Low levels of a sum of two powers, bounded by tangent power laws

In the continuum in three dimensions, H = −∇² + V(r) (ħ = 1, mass ½), with V(r) = r^(1/3) − 1/r. A level (n,ℓ) has n radial nodes and angular momentum ℓ. Bound (0,0), (0,1), (1,0), (0,2), (1,1), (2,0), (0,4), (1,3) and (3,0), with errors relative to each level's kinetic energy.

Bounds are rounded outwards (lower ones down, upper ones up). Errors and gaps come from the printed numbers.

Here V′ = 1/r² + 1/(3r^(2/3)) is positive, and V″ = −2/r³ − 2/(9r^(5/3)). If V is a convex function of h(r), each tangent c + a h lies below V and bounds every level from below, by min–max. Concavity gives upper bounds. Any contact radius t is valid. The tables round the best t, and give the tangent's a and c, the level in the potential a h, and the bound that results. Errors are measured from the middle of the node count's intervals, in the last table.

For h = −1/r, rV″ + 2V′ = 4/(9r^(2/3)) is positive, so V is convex in h. Then a = 1 + t^(4/3)/3 and c = 4t^(1/3)/3. The Coulomb levels give E ≥ c − 0.25a²/N², with N = n + ℓ + 1. This is best where t³V′ = t + t^(7/3)/3 equals 2N².
level | N | t | a | c | level of a h | lower | error
(0,0) | 1 | 1.34 | 1.4924 | 1.4700 | −0.5568 | 0.913 | 18%
(0,1) | 2 | 3.2 | 2.572 | 1.9648 | −0.4134 | 1.551 | 17%
(1,0) | 2 | 3.2 | 2.572 | 1.9648 | −0.4134 | 1.551 | 43%
(0,2) | 3 | 4.8 | 3.699 | 2.2492 | −0.3801 | 1.869 | 13%
(1,1) | 3 | 4.8 | 3.699 | 2.2492 | −0.3801 | 1.869 | 37%
(2,0) | 3 | 4.8 | 3.699 | 2.2492 | −0.3801 | 1.869 | 55%
(0,4) | 5 | 8 | 6.333 | 2.6667 | −0.4011 | 2.265 | 9.1%
(1,3) | 5 | 8 | 6.333 | 2.6667 | −0.4011 | 2.265 | 26%
(3,0) | 4 | 6.4 | 4.96082 | 2.47551 | −0.38453 | 2.090 | 63%

For h = r², rV″ − V′ = −3/r² − 5/(9r^(2/3)) is negative, so V is concave in h. Then a = (3/t³ + 1/t^(5/3))/6 and c = 5t^(1/3)/6 − 1.5/t. The oscillator gives E ≤ c + M√a, with M = 4n + 2ℓ + 3. This is best where t³V′ = t + t^(7/3)/3 equals 0.5M².
level | M | t | a | c | level of a h | upper | error
(0,0) | 3 | 2.3 | 0.08268 | 0.4478 | 0.8626 | 1.311 | 51%
(0,1) | 5 | 4 | 0.024348 | 0.94783 | 0.78019 | 1.729 | 27%
(1,0) | 7 | 5.6 | 0.012285 | 1.2120 | 0.7759 | 1.988 | 56%
(0,2) | 7 | 5.6 | 0.012285 | 1.2120 | 0.7759 | 1.988 | 17%
(1,1) | 9 | 7.2 | 0.007548 | 1.4008 | 0.7819 | 2.183 | 40%
(2,0) | 11 | 8.7 | 0.005288 | 1.5415 | 0.7999 | 2.342 | 54%
(0,4) | 11 | 8.7 | 0.005288 | 1.5415 | 0.7999 | 2.342 | 10%
(1,3) | 13 | 10.1 | 0.004017 | 1.6528 | 0.8239 | 2.477 | 25%
(3,0) | 15 | 11.6 | 0.003124 | 1.7571 | 0.8384 | 2.596 | 52%

For h = √r, rV″ + V′/2 = −1.5/r² − 1/(18r^(2/3)) is negative, so V is concave in h. Then a = 2/t^(3/2) + 2/(3t^(1/6)) and c = t^(1/3)/3 − 3/t. By scaling, E ≤ c + ε a^(4/5), where ε is a node-count bound for −∇² + √r.
level | ε | t | a | c | level of a h | upper | error
(0,0) | 1.8334 | 1.9 | 1.3627 | −1.1661 | 2.3484 | 1.183 | 29%
(0,1) | 2.3005 | 3.7 | 0.81707 | −0.2953 | 1.9572 | 1.662 | 10%
(1,0) | 2.5507 | 4.8 | 0.70348 | −0.0627 | 1.9251 | 1.863 | 28%
(0,2) | 2.6576 | 5.3 | 0.66880 | 0.0151 | 1.9263 | 1.942 | 5.5%
(1,1) | 2.8544 | 6.3 | 0.61703 | 0.1394 | 1.9398 | 2.080 | 15%
(2,0) | 3.0512 | 7.4 | 0.57692 | 0.2442 | 1.9650 | 2.210 | 24%
(0,4) | 3.2124 | 8.4 | 0.549737 | 0.32045 | 1.99046 | 2.3110 | 2.4%
(1,3) | 3.3576 | 9.3 | 0.53024 | 0.3784 | 2.0212 | 2.400 | 6.7%
(3,0) | 3.4522 | 9.9 | 0.519162 | 0.41271 | 2.04333 | 2.457 | 21%

A validated node count gives the true levels. They are shown with the gap between the best bounds above, the uncertified kinetic energy and mean radius, and the local power 1 + rV″/V′ there:
level | E between | envelope gap | ⟨T⟩ | ⟨r⟩ | power
(0,0) | 1.0171 and 1.0172 | 47% | 0.576 | 1.88 | −0.42
(0,1) | 1.6191 and 1.6192 | 27% | 0.413 | 3.73 | −0.12
(1,0) | 1.7398 and 1.7399 | 71% | 0.441 | 4.76 | −0.03
(0,2) | 1.9203 and 1.9204 | 19% | 0.393 | 5.41 | 0.01
(1,1) | 2.0198 and 2.0199 | 52% | 0.409 | 6.51 | 0.07
(2,0) | 2.1076 and 2.1077 | 79% | 0.431 | 7.51 | 0.11
(0,4) | 2.30139 and 2.30140 | 11% | 0.401 | 8.50 | 0.14
(1,3) | 2.3725 and 2.3726 | 33% | 0.411 | 9.59 | 0.16
(3,0) | 2.3661 and 2.3662 | 84% | 0.438 | 10.1 | 0.17

Of the eight steps between these levels in order of energy, the envelopes prove (0,0) < (0,1), (1,0) < (0,2) and (2,0) < (0,4). Convexity in −1/r itself (Baumgartner–Grosse–Martin) puts (1,0) above (0,1), (1,1) above (0,2), (2,0) above (1,1) and (1,3) above (0,4), in fact by 0.12, 0.10, 0.088 and 0.071. Concavity in r² puts (1,0) below (0,2), in fact by 0.18.